An electron in a layer with an electric field, a magnetic field and a Robin wall: Temple and Lehmann bounds

In effective atomic units, H = −½ d²/dz² + 0.25z + ½z² acts in the 1D continuum region 0 < z < 3, with ψ = 0 at z = 0 and ∂ψ/∂z = −ψ at z = 3. The electric force is 0.25, towards the left wall. A magnetic field B = 1 lies in the plane of the walls, and the momentum along them centres its parabola at z = 0. Enclose E, the second level.

Bounds, including intermediate ones, are rounded outwards (lower ones down, upper ones up). Gaps and percentages come from the printed numbers.

If E < ρ ≤ E₃, the third level, then (H − E)(H − ρ) ≥ 0. That gives Temple's E ≥ ⟨H⟩ − variance/(ρ − ⟨H⟩) whenever ⟨H⟩ < ρ. Since 0.25z + ½z² ≥ 0, and the third level without it is at least 3.739, E₃ ≥ 3.739. For a higher floor, a polynomial with two nodes whose local energy Hψ/ψ is proved to exceed 6.04 shows that E₃ does too. Rounding down, take ρ = 6.

Put z = 3x and write ψ = f(x). On 0 < x < 1,
  Hf = [−2f″ + (27x + 162x²)f]/36.
The measure is dx, and f needs f(0) = 0 and f′(1) = −3f(1). The first four basis functions are
  f₁ = 5x − 4x²,  Hf₁ = 4/9 + (15/4)x² + (39/2)x³ − 18x⁴
  f₂ = 6x² − 5x³,  Hf₂ = −2/3 + (5/3)x + (9/2)x³ + (93/4)x⁴ − (45/2)x⁵
  f₃ = 7x³ − 6x⁴,  Hf₃ = −(7/3)x + 4x² + (21/4)x⁴ + 27x⁵ − 27x⁶
  f₄ = 8x⁴ − 7x⁵,  Hf₄ = −(16/3)x² + (70/9)x³ + 6x⁵ + (123/4)x⁶ − (63/2)x⁷
i, j | ⟨fᵢ, fⱼ⟩ | ⟨fᵢ, Hfⱼ⟩ | ⟨Hfᵢ, Hfⱼ⟩
1, 1 | 23/15 | 12071/3024 | 585833/45360
1, 2 | 31/30 | 521/168 | 172471/15120
2, 2 | 27/35 | 1775/672 | 3582857/332640
1, 3 | 16/21 | 797/315 | 969473/95040
2, 3 | 17/28 | 363/160 | 6615751/665280
3, 3 | 1/2 | 74873/36960 | 266879/28080
1, 4 | 25/42 | 64423/30240 | 109243/11880
2, 4 | 125/252 | 2609/1320 | 39742247/4324320
3, 4 | 19/45 | 50371/27720 | 309679/34320
4, 4 | 181/495 | 10827989/6486480 | 2710079/308880

The 2×2 secular equation 233856ε² − 1463760ε + 1882273 = 0 has roots 1.8084 and 4.4509 (rounded up), so E ≤ 4.4509. Lehmann's vector, which maximizes the Temple bound, is near
  f = f₁ − 2f₂ = 5x − 16x² + 10x³,
  Hf = 16/9 − (10/3)x + (15/4)x² + (21/2)x³ − (129/2)x⁴ + 45x⁵,
with ⟨H⟩ = 32545/7344 ≈ 4.432 and variance 1.716. Subtracting 1.716/1.568 ≈ 1.094 gives E ≥ 3.33.
The 3×3 secular equation ε³ − 12.36538ε² + 45.25742ε − 47.24562 ≈ 0 has roots 1.8014, 3.9891 and 6.5750 (rounded up), so E ≤ 3.9891. Lehmann's vector is near
  f = 3f₁ − 7f₂ + f₃ = 15x − 54x² + 42x³ − 6x⁴,
  Hf = 6 − 14x + (61/4)x² + 27x³ − (423/2)x⁴ + (369/2)x⁵ − 27x⁶,
with ⟨H⟩ = 126569/29392 ≈ 4.306 and variance 1.663. Subtracting 1.663/1.694 ≈ 0.982 gives E ≥ 3.324.
The 4×4 secular equation ε⁴ − 22.61031ε³ + 171.0783ε² − 504.1201ε + 472.5174 ≈ 0 has roots 1.7772, 3.9371, 6.4895 and 10.407 (rounded up), so E ≤ 3.9371. Lehmann's vector is near
  f = f₁ + f₂ − 9f₃ + 6f₄ = 5x + 2x² − 68x³ + 102x⁴ − 42x⁵,
  Hf = −2/9 + (68/3)x − (257/4)x² + (212/3)x³ − 42x⁴ − (459/2)x⁵ + (855/2)x⁶ − 189x⁷,
with ⟨H⟩ ≈ 4.137 and variance 0.5885. Subtracting 0.5885/1.863 ≈ 0.316 gives E ≥ 3.821.

More polynomials close the gap, which is given relative to Δ = E₃ − E ≈ 2.18:
functions | Ritz upper | Temple with Ritz's vector | Lehmann lower | gap/Δ | seconds
2 | 4.5 | 3.2 | 3.3 | 0.55 | 0.002
3 | 3.99 | 2.56 | 3.35 | 0.29 | 0.003
4 | 3.94 | 3.38 | 3.83 | 0.050 | 0.005
5 | 3.870 | 3.832 | 3.856 | 0.0064 | 0.007
7 | 3.86791 | 3.86612 | 3.86725 | 3.0e-4 | 0.01
9 | 3.867826 | 3.867743 | 3.867791 | 1.6e-5 | 0.02
12 | 3.8678236858 | 3.8678236824 | 3.8678236839 | 8.7e-10 | 0.02

The lower bound that each floor gives, with four functions:
floor | ρ | Lehmann
potential's minimum | 3.739 | no bound
local energy | 6.04 | 3.836
At ρ = 6, raising the lower bound from 3.83 to 3.8678236839 closes 34% of the 4-function gap.

Local-energy bounds on the same level as the outer wall moves:
outer wall's z | lower | upper
2.1 | 4.1871 | 4.1872
2.7 | 3.8449 | 3.8450
3 | 3.8678 | 3.8679
3.9 | 3.9161 | 3.9162
Enlarging the cavity from 2.7 to 3 raises the level, which couldn't happen with ψ = 0 on that wall.